Weighted cluster bounds for the extended Hubbard model of poly(2,5-thiazolylene)

An infinite chain of C3HNS units is modelled by one π orbital on each of the sites A, C, D (carbon); B (imine nitrogen); E (sulfur). Each cell's bonds, with the far end's cell offset in brackets, are of six types:
  α: A–B, with t = 2.6
  β: C–D, with t = 2.6
  γ: B–C, with t = 2.2
  δ: D–A(1), with t = 2.2
  ζ: A–E, with t = 1.7
  θ: D–E, with t = 1.7
Coordination numbers are 3 for A and D, and 2 for B, C and E.

  H = Σ_bonds [−t T_ij + V q_i q_j] + Σ_sites [(U/2) q_i² + ε q_i],

with T_ij = Σ_σ (c†_iσ c_jσ + h.c.) and q_i = n_i − Z_i. Here V = 4 and U = 10; ε = 0, Z = 1 on A, C and D; ε = −1.2, Z = 1 on B; ε = 0, Z = 2 on E. Energies are in eV. There are n = 6/5 electrons per site, or 6 per cell, and e is the ground-state energy per site. How well do clusters of 2 to 7 sites bound e from below?

Bounds are rounded outwards (lower ones down, upper ones up), and levels are rounded down unless marked “about”. Unless stated otherwise, gaps and percentages come from the printed numbers.

Single bonds. Sharing each site's terms equally among its bonds writes H − μ Σ q_i, with μ = 7.5, as a sum of two-site operators h.
  α, 1 per cell (1 = A, 2 = B): h = −2.6 T_12 + 4 q_1 q_2 + (5/3) q_1² + 2.5 q_2² − 2.5 q_1 − 4.35 q_2. Its lowest level, with two electrons, is −5.4274.
  β, 1 per cell (1 = C, 2 = D): h = −2.6 T_12 + 4 q_1 q_2 + 2.5 q_1² + (5/3) q_2² − 3.75 q_1 − 2.5 q_2. Its lowest level, with two electrons, is −5.2610.
  γ, 1 per cell (1 = B, 2 = C): h = −2.2 T_12 + 4 q_1 q_2 + 2.5(q_1² + q_2²) − 4.35 q_1 − 3.75 q_2. Its lowest level, with two electrons, is −3.9607.
  δ, 1 per cell (1 = D, 2 = A): h = −2.2 T_12 + 4 q_1 q_2 + (5/3)(q_1² + q_2²) − 2.5(q_1 + q_2). Its lowest level, with two electrons, is −4.7460.
  ζ, 1 per cell (1 = A, 2 = E): h = −1.7 T_12 + 4 q_1 q_2 + (5/3) q_1² + 2.5 q_2² − 2.5 q_1 − 3.75 q_2. Its lowest level, with three electrons, is −17/15.
  θ, 1 per cell (1 = D, 2 = E): the same h as ζ.
A cell has ⟨Σ q_i⟩ = 0, so e ≥ [−5.4274 − 5.261 − 3.9607 − 4.746 − 1.1334 − 1.1334]/5 ≥ −4.3324.

Upper bounds come from trial states. Uncorrelated sites, filled at random so as to minimize just the on-site terms, have energy 0. A Hartree–Fock state (local spins up to 0.25, hardly any net spin) gives e ≤ −1.4618. Matrix-product states of bond dimension 16, 40 and 100 give e ≤ −1.7012, −1.7077 and −1.7080. A gap is the distance from a lower bound to −1.7080, relative to the energy 1.7080 gained over the uncorrelated sites.

Anderson's clusters. Averaging a ground state over the lattice's symmetries keeps its energy and gives equivalent terms equal means. So if a cluster operator h has the same total coefficient, for each type of term, as one cell of H − μ Σ q_i, then 5e = ⟨h⟩, which is at least the lowest level λ of h over all sectors of particle number and Sᶻ. Each bound has its own best μ, and a cluster's means refer to a mixture of the lowest states of h with the right density. Several clusters (I, II, …) may share h, and then their λ add. In equal sharing, each of them counts once for every symmetric copy that it has per cell. The table gives the lower bound on e when each total is shared equally, and when the shares are optimized. Sites are named by position, so B1 is site B of cell 1.
row | sites | shape | bonds | largest sector | equal weights | optimized | gap | seconds
(a) | A0 B0 C0; C0 D0 A1; A0 D0 E0 | path; path; path | 1α 1γ; 1β 1δ; 1ζ 1θ | 9 | −2.6297 | −2.4097 | 41% | 0.3
(b) | C0 D0 E0 A1; A0 B0 C0 E0; D0 A1 B1 E1 | star; path; star | 1β 1δ 1θ; 1α 1γ 1ζ; 1α 1δ 1ζ | 36 | −2.5680 | −2.1531 | 26% | 0.9
(c) | A0 B0 C0 D0 E0; C0 D0 E0 A1 B1; C0 D0 A1 B1 E1 | 5-ring; tree; tree | 1α 1β 1γ 1ζ 1θ; 1α 1β 1δ 1θ; 1α 1β 1δ 1ζ | 100 | −2.4735 | −2.0403 | 19% | 3
(d) | A0 B0 C0 D0 E0; C0 D0 E0 A1 B1; D0 A1 B1 C1 E1 | 5-ring; tree; tree | 1α 1β 1γ 1ζ 1θ; 1α 1β 1δ 1θ; 1α 1γ 1δ 1ζ | 100 | −2.4272 | −2.0278 | 19% | 2
(e) | A0 B0 C0 D0 E0 A1; D0 A1 B1 C1 D1 E1 | 5-ring, one dangling site; 5-ring, one dangling site | 1α 1β 1γ 1δ 1ζ 1θ; 1α 1β 1γ 1δ 1ζ 1θ | 400 | −2.0208 | −1.8252 | 6.9% | 2
(f) | D0 A1 B1 C1 D1 E1 A2 | 5-ring, two dangling sites | 1α 1β 1γ 2δ 1ζ 1θ | 1225 | −2.0197 | −1.8053 | 5.7% | 2
Optimized, (e) with 6 sites beats every equal-weight row.

Number the sites as listed, from 1. Row (f) has bonds α 23, β 45, γ 34, δ 12 57, ζ 26, θ 56. In its certificate, at μ = 0.86, h is the sum over rows of the coefficient times the average of the operators.
operators | equal share | mean at equal shares (uncertified) | optimized coefficient, rounded
T_ij on δ bonds, total −2.2:
  T_12 | 1/2 | 0.52 | −1.1
  T_57 | 1/2 | 0.53 | −1.1
q_i² on A, total 5:
  q_2² | 1/2 | 0.43 | 4.65
  q_7² | 1/2 | 0.06 | 0.35
q_i² on D, total 5:
  q_1² | 1/2 | 0.06 | 0.39
  q_5² | 1/2 | 0.42 | 4.61
q_i q_j on δ bonds, total 4:
  q_1 q_2 | 1/2 | −0.04 | 2
  q_5 q_7 | 1/2 | −0.04 | 2
q_i on A, total −0.86:
  q_2 | 1/2 | −0.07 | −0.36
  q_7 | 1/2 | 0.001 | −0.5
q_i on D, total −0.86:
  q_1 | 1/2 | −0.002 | −0.25
  q_5 | 1/2 | 0.08 | −0.61
The terms that leave no choice add −2.6 T_23 − 2.6 T_45 − 2.2 T_34 − 1.7 T_26 − 1.7 T_56 + 5 q_3² + 5 q_4² + 5 q_6² + 4 q_2 q_3 + 4 q_4 q_5 + 4 q_3 q_4 + 4 q_2 q_6 + 4 q_5 q_6 − 2.06 q_3 − 0.86 q_4 − 0.86 q_6.
With 0, 1, 2, … electrons the lowest levels are about 78.36, 53.35, 33.54, 17.94, 6.12, −2.36, −7.43, −8.33, −9.026, −9.029, −8.79, −3.85, 4.16, 16.18, 31.36. The proved minimum gives e ≥ −9.0286/5 ≥ −1.8058. A separate certificate, not shown, has less rounded coefficients, and its own minimum over all particle numbers gives −1.8053. Equal weights let ⟨q_2²⟩ exceed ⟨q_7²⟩ by 0.37, and the optimum brings both to about 0.38.

Reweighting (f) gains 0.2144, or 69% of its gap at equal weights. By the unrounded bounds of separate runs, reweighting only q_i² gives 99% of that gain, only q_i gives 3%, only q_i q_j gives under 1% and only T_ij gives under 1%. Reweighting all but q_i² gives 3%, all but q_i gives 99%, all but q_i q_j gives over 99% and all but T_ij gives over 99%.

The gap 0.0973 of (f) splits among the terms of H by the difference of their uncertified means:
term | coefficient per site | mean in the bound | in the best trial state | part of the gap
T_ij on α bonds | −0.52 | 1.347 | 1.491 | −0.075
T_ij on β bonds | −0.52 | 1.364 | 1.500 | −0.071
T_ij on γ bonds | −0.44 | 1.022 | 0.809 | 0.094
T_ij on δ bonds | −0.44 | 1.013 | 0.595 | 0.184
T_ij on ζ bonds | −0.34 | 0.605 | 0.635 | −0.010
T_ij on θ bonds | −0.34 | 0.538 | 0.551 | −0.004
q_i² on A | 1 | 0.382 | 0.357 | −0.025
q_i² on B | 1 | 0.380 | 0.358 | −0.022
q_i² on C | 1 | 0.358 | 0.336 | −0.022
q_i² on D | 1 | 0.381 | 0.357 | −0.024
q_i² on E | 1 | 0.148 | 0.164 | 0.016
q_i q_j on α bonds | 0.8 | −0.226 | −0.238 | −0.010
q_i q_j on β bonds | 0.8 | −0.223 | −0.236 | −0.010
q_i q_j on γ bonds | 0.8 | −0.166 | −0.125 | 0.033
q_i q_j on δ bonds | 0.8 | −0.167 | −0.097 | 0.056
q_i q_j on ζ bonds | 0.8 | −0.054 | −0.061 | −0.006
q_i q_j on θ bonds | 0.8 | −0.067 | −0.079 | −0.010
q_i on B | −0.24 | 0.157 | 0.146 | 0.003

Result: −1.8053 ≤ e ≤ −1.7080 eV, a gap of 5.7%. The lower bound comes from the separate certificate for row (f). The best mean-field energy found, −1.4618, is too high by 0.2462 to 0.3435.